A one-dimensional mixture of three Bose gases and two Fermi gases with contact repulsion

Spinless particles fill an infinite line, with ħ = 1, total density 1 and pair potentials λc δ(x − x′). We bound the ground-state energy per particle, E, at λ = 0.02, 0.1, 1 and 5.

Species | Density | Mass | c with A | c with B | c with C | c with D | c with E
A (boson) | 0.2 | 1 | 4 | 4 | 1 | 0 | 5
B (boson) | 0.1 | 2 | 4 | 5 | 3 | 0 | 1
C (boson) | 0.5 | 2 | 1 | 3 | 5 | 5 | 3
D (fermion) | 0.1 | 4 | 0 | 0 | 5 | – | 3
E (fermion) | 0.1 | 2 | 5 | 1 | 3 | 3 | –

Bounds on E and e(γ) are rounded outwards (lower ones down, upper ones up). Gaps come from the printed numbers.

A Lieb–Liniger gas of density n, inverse mass μ and coupling g has the energy density μn³e(γ)/2, with γ = g/(μn). Here e rises from γ at weak coupling to π²/3, and is enclosed from its integral equation, at the unrounded γ. The lowest state of any symmetry is bosonic, so this is a lower bound for any set of species that share μ and g. Split H into such pieces, where the μ's of those that hold a species add to at most its 1/mass, and the g's of those that hold a pair to at most its λc. The pieces' energies add to a lower bound. Like fermions never meet, so their coupling counts as ∞.

λ | Piece | n | μ | g | γ | e(γ) ≥ | Energy
0.02 | ABCE | 0.9 | 0.12 | 0.02 | 0.185 | 0.1535 | 0.00671
0.02 | CDE | 0.7 | 0.18 | 0.04 | 0.317 | 0.2480 | 0.00766
0.02 | AB | 0.3 | 0.18 | 0.04 | 0.741 | 0.5051 | 0.00123
0.02 | AE | 0.3 | 0.08 | 0.02 | 0.833 | 0.5547 | 0.00060
0.02 | BC | 0.6 | 0.199 | 0.04 | 0.335 | 0.2599 | 0.00559
0.02 | DE | 0.2 | 0.023 | 0.02 | 4.35 | 1.653 | 0.00015
0.02 | D | 0.1 | 0.047 | ∞ | ∞ | 3.289 | 0.00008
0.02 | E | 0.1 | 0.097 | ∞ | ∞ | 3.289 | 0.00016
So E ≥ 0.0221. Unused coupling: AB 0.02, AE 0.06, CD 0.06.
0.1 | ABCE | 0.9 | 0.13 | 0.1 | 0.855 | 0.5658 | 0.02681
0.1 | CDE | 0.7 | 0.19 | 0.2 | 1.50 | 0.8637 | 0.02814
0.1 | AB | 0.3 | 0.24 | 0.17 | 2.36 | 1.169 | 0.00379
0.1 | AE | 0.3 | 0.164 | 0.113 | 2.30 | 1.148 | 0.00254
0.1 | BC | 0.6 | 0.128 | 0.15 | 1.95 | 1.033 | 0.01428
0.1 | CD | 0.6 | 0.048 | 0.05 | 1.74 | 0.9548 | 0.00495
0.1 | DE | 0.2 | 0.012 | 0.1 | 41.7 | 2.996 | 0.00014
0.1 | A | 0.2 | 0.466 | 0.017 | 0.182 | 0.1514 | 0.00028
0.1 | B | 0.1 | 0.002 | 0.08 | 400 | 3.257 | 3×10⁻⁶
0.1 | E | 0.1 | 0.004 | ∞ | ∞ | 3.289 | 0.00001
So E ≥ 0.0809. Unused coupling: AB 0.13, AE 0.287, BC 0.05, CD 0.25.
1 | ABCE | 0.9 | 0.22 | 1 | 5.05 | 1.777 | 0.1425
1 | CDE | 0.7 | 0.21 | 2 | 13.6 | 2.513 | 0.0905
1 | AB | 0.3 | 0.25 | 1.5 | 20.0 | 2.724 | 0.0092
1 | AE | 0.3 | 0.0685 | 0.4 | 19.5 | 2.710 | 0.0025
1 | BC | 0.6 | 0.025 | 0.76 | 50.7 | 3.045 | 0.0082
1 | CD | 0.6 | 0.04 | 1.24 | 51.7 | 3.049 | 0.0132
1 | A | 0.2 | 0.4615 | 1.1 | 11.9 | 2.430 | 0.0045
1 | B | 0.1 | 0.005 | 1.74 | 3480 | 3.286 | 8×10⁻⁶
1 | E | 0.1 | 0.0015 | ∞ | ∞ | 3.289 | 2×10⁻⁶
So E ≥ 0.270. Unused coupling: AB 1.5, AE 3.6, BC 1.24, CD 1.76, DE 1.
5 | ABCE | 0.9 | 0.5 | 5 | 11.1 | 2.383 | 0.4343
5 | A | 0.2 | 0.5 | 15 | 150 | 3.203 | 0.0064
5 | D | 0.1 | 0.25 | ∞ | ∞ | 3.289 | 0.0004
So E ≥ 0.441. Unused coupling: AB 15, AE 20, BB 20, BC 10, CC 20, CD 25, CE 10, DE 15.

From above, a group of species shares one Lieb–Liniger wavefunction, with μ averaged over its particles and g over its pairs. Groups that overlap are independent, and add the mean field λc n n′ for each two of their species. Separate domains divide the line; n is then the density inside one, and its energy is weighted by its share.

λ | Group | Domain (share) | n | μ | g | γ | e(γ) ≤ | Energy
0.02 | AB | 1 (1) | 0.3 | 5/6 | 37/450 | 0.329 | 0.2559 | 0.00288
0.02 | C | 1 (1) | 0.5 | 0.5 | 0.1 | 0.400 | 0.3030 | 0.00947
0.02 | D | 1 (1) | 0.1 | 0.25 | ∞ | ∞ | 3.290 | 0.00041
0.02 | E | 1 (1) | 0.1 | 0.5 | ∞ | ∞ | 3.290 | 0.00082
Mean field adds 0.01580, so E ≤ 0.0294.
0.1 | A | 1 (0.68) | 5/17 | 1 | 0.4 | 1.36 | 0.8040 | 0.00696
0.1 | C | 1 (0.68) | 25/34 | 0.5 | 0.5 | 1.36 | 0.8040 | 0.05434
0.1 | B | 2 (0.32) | 5/16 | 0.5 | 0.5 | 3.20 | 1.404 | 0.00343
0.1 | D | 2 (0.32) | 5/16 | 0.25 | ∞ | ∞ | 3.290 | 0.00402
0.1 | E | 2 (0.32) | 5/16 | 0.5 | ∞ | ∞ | 3.290 | 0.00803
Mean field adds 0.02721, so E ≤ 0.1040.
1 | A | 1 (0.71) | 20/71 | 1 | 4 | 14.2 | 2.540 | 0.0202
1 | C | 1 (0.71) | 50/71 | 0.5 | 5 | 14.2 | 2.540 | 0.1575
1 | B | 2 (0.15) | 2/3 | 0.5 | 5 | 15.0 | 2.572 | 0.0286
1 | D | 2 (0.15) | 2/3 | 0.25 | ∞ | ∞ | 3.290 | 0.0183
1 | E | 3 (0.14) | 5/7 | 0.5 | ∞ | ∞ | 3.290 | 0.0420
Mean field adds 0.1408, so E ≤ 0.408.
5 | A | 1 (0.26) | 10/13 | 1 | 20 | 26.0 | 2.840 | 0.1680
5 | D | 1 (0.26) | 5/13 | 0.25 | ∞ | ∞ | 3.290 | 0.0061
5 | BC | 2 (0.63) | 20/21 | 0.5 | 200/9 | 46.7 | 3.026 | 0.4117
5 | E | 3 (0.11) | 10/11 | 0.5 | ∞ | ∞ | 3.290 | 0.0680
So E ≤ 0.654.

Method | λ = 0.02 | λ = 0.1 | λ = 1 | λ = 5
E ≥, pieces of one species (0.04 s per λ) | 0.0121 | 0.0388 | 0.098 | 0.113
E ≥, pieces of up to two species (0.1 s) | 0.0181 | 0.0632 | 0.188 | 0.245
E ≥, pieces of up to three species (0.2 s) | 0.0221 | 0.0804 | 0.253 | 0.350
E ≥, pieces of up to four species (0.2 s) | 0.0221 | 0.0809 | 0.270 | 0.441
E ≥, pieces of up to five species (0.3 s) | 0.0221 | 0.0809 | 0.270 | 0.441
E ≤, all independent | 0.0296 | 0.1259 | 0.969 | 4.464
E ≤, one group | 0.9459 | 0.9459 | 0.946 | 0.946
E ≤, all apart | 0.0711 | 0.1997 | 0.623 | 0.829
E ≤, best grouping | 0.0294 | 0.1040 | 0.408 | 0.654
best gap/upper bound | 25% | 22% | 34% | 33%